3-state Potts model on the A15 lattice, with J₁, J₂ and J₃

The infinite A15 lattice has sites (0,0,0), (2,2,2) of type A and (0,2,−1), (2,−1,0), (2,1,0), (0,2,1), (−1,0,2), (1,0,2) of type B, repeated with periods (4,0,0), (0,4,0) and (0,0,4), with metric R² = x² + y² + z². Each site has one of 3 colours s, and H = Σ J δ(sᵢ, sⱼ), counting each pair once, with couplings labelled by symmetry class.

class | R² | example | pairs per site
1 | 4 | (2,−1,0) to (2,1,0), B–B | 3/4
2 | 5 | (0,0,0) to (2,1,0), A–B | 3
3 | 6 | (2,1,0) to (0,2,1), B–B | 3

Bound the ground-state energy per site, E₀, for (J₁, J₂, J₃) = (6, −3, 4), (3, −1, 1) and (5, −3, −1).

With spatial averages P = ⟨δ(sᵢ, sⱼ)⟩, the energy per site is E = (3/4)J₁P₁ + 3J₂P₂ + 3J₃P₃. An inequality that holds in every state of a small cluster can be averaged over all the cluster's symmetry images. That makes it a linear constraint on these moments in any configuration, periodic or not. Below, a, b, c, … are the values on a cluster's sites, in order, and brackets give the classes of their pairs. Each step adds a constraint that the last optimum violates, and minimizes E again. The steps were picked from a wider search, with the final certificate known.

For (6, −3, 4), E = (9/2)P₁ − 9P₂ + 12P₃. Term by term, E ≥ −9 at the moments (P₁, P₂, P₃) = (0, 1, 0).
On the triangle a (2,−1,0), b (0,0,0), c (2,1,0) [ac in class 1; ab, bc in 2], weights 1, −1, 1 give ⟨Σ N²⟩ = 3 + 2P₁ − 4P₂ ≥ 1, or L₁ = 1 + P₁ − 2P₂ ≥ 0. Here N is the total weight of the sites of one colour, and 3 integers with a given sum have the least Σ N² when as equal as possible. It was −1 at the last optimum; now linear programming gives E ≥ −9/2 at (0, 1/2, 0).
On the tetrahedron a (0,0,0), b (2,1,0), c (0,2,1), d (1,0,2) [ab, ac, ad in 2; bc, bd, cd in 3], weights −1, 1, 1, 1 give ⟨Σ N²⟩ = 4 − 6P₂ + 6P₃ ≥ 1+1, or L₂ = 1 − 3P₂ + 3P₃ ≥ 0. It was −1/2; now E ≥ −3 at (0, 1/3, 0).
On the tetrahedron a (2,−1,0), b (2,1,0), c (1,0,2), d (3,0,2) [ab, cd in 1; ac, ad, bc, bd in 3], unit weights give ⟨Σ N²⟩ = 4 + 4P₁ + 8P₃ ≥ 4+1+1, or L₃ = −1 + 2P₁ + 4P₃ ≥ 0. It was −1; now E ≥ −2 at (1/12, 13/24, 5/24).
On the tetrahedron a (2,−1,0), b (0,0,0), c (2,1,0), d (1,0,2) [ac in 1; ab, bc, bd in 2; ad, cd in 3], weights 1, −1, 1, 1 give ⟨Σ N²⟩ = 4 + 2P₁ − 6P₂ + 4P₃ ≥ 1+1, or L₄ = 1 + P₁ − 3P₂ + 2P₃ ≥ 0. It was −1/8; now E ≥ −7/4 at (1/6, 1/2, 1/6).
The certificate is E + 7/4 = L₂ + (5/4)L₃ + 2L₄, in which no term is negative. From above, a search of periodic cells suggests colour 1 at (−1,0,−2), (2,−1,0), (0,2,1), (5,0,2), (0,−2,3), (2,1,4); colour 2 at (3,0,−2), (0,2,−1), (−2,−1,0), (2,5,0), (4,2,1), (1,0,2); otherwise colour 3, with periods (4,4,4), (4,−4,4), (−4,4,4) (32-site cell). Per cell 4 of 24, 48 of 96 and 16 of 96 pairs are alike, which matches the optimum, so E₀ = −7/4.
Relative to the ordering energy (a uniformly random configuration’s energy minus this one’s), 5/2 + 7/4 = 17/4, the gap went 171%, 65%, 29%, 5.9%, 0, and dropping one constraint reopens it to 12% (L₂), 29% (L₃) or 5.9% (L₄). For general couplings the multipliers are (2J₃ − J₁)/2 on L₂, (J₁ + 4J₂ + 4J₃)/8 on L₃ and (J₁ − 2J₂ − 2J₃)/2 on L₄. Varying J₃ alone, the proof holds for 3 ≤ J₃ ≤ 6. Below 3 the structure is beaten by colour 1 where x + y − z ≡ 0 mod 3; colour 2 for 2; otherwise colour 3 (24-site cell), with moments (0, 1/2, 1/4).

For (3, −1, 1), E = (9/4)P₁ − 3P₂ + 3P₃. With L₁ to L₄, E ≥ −3/4 at (0, 1/2, 1/4).
The certificate is E + 3/4 = (3/4)L₁ + (1/2)L₃ + (1/2)L₄. Take colour 1 where x + y − z ≡ 0 mod 3; colour 2 for 2; otherwise colour 3 (24-site cell). Per cell 0 of 18, 36 of 72 and 18 of 72 pairs are alike, which matches the optimum, so E₀ = −3/4.
Relative to the ordering energy, 3/4 + 3/4 = 3/2, dropping one constraint reopens the gap to 17% (L₃) or 4.2% (L₄). Dropping just L₁ costs nothing. The simpler choice of colour 1 where 2x + 2y + z ≡ 1, 3 mod 4; colour 2 for 2; otherwise colour 3 (8-site cell) has moments (1, 1/3, 0), so the certificate's nonzero terms are L₁ = 4/3, L₃ = 1 and L₄ = 1, and it lies (3/4)·(4/3) + (1/2)·1 + (1/2)·1 = 2 above the lower bound.

For (5, −3, −1), E = (15/4)P₁ − 9P₂ − 3P₃. With L₁ to L₄, E ≥ −33/4 at (1, 1, 1).
The certificate is E + 33/4 = (15/4)L₁ + (3/2)(1 − P₂) + 3(1 − P₃). Take colour 1 everywhere. Per cell 6 of 6, 24 of 24 and 24 of 24 pairs are alike, which matches the optimum, so E₀ = −33/4.
Relative to the ordering energy, −11/4 + 33/4 = 11/2, dropping one constraint reopens the gap to 68% (L₁). For general couplings the multipliers are 3J₁/4 on L₁, (−3J₁ − 6J₂)/2 on (1 − P₂) and −3J₃ on (1 − P₃). Varying J₂ alone, the proof holds for J₂ ≤ −5/2.

The searches whose results were kept took 0.5 s.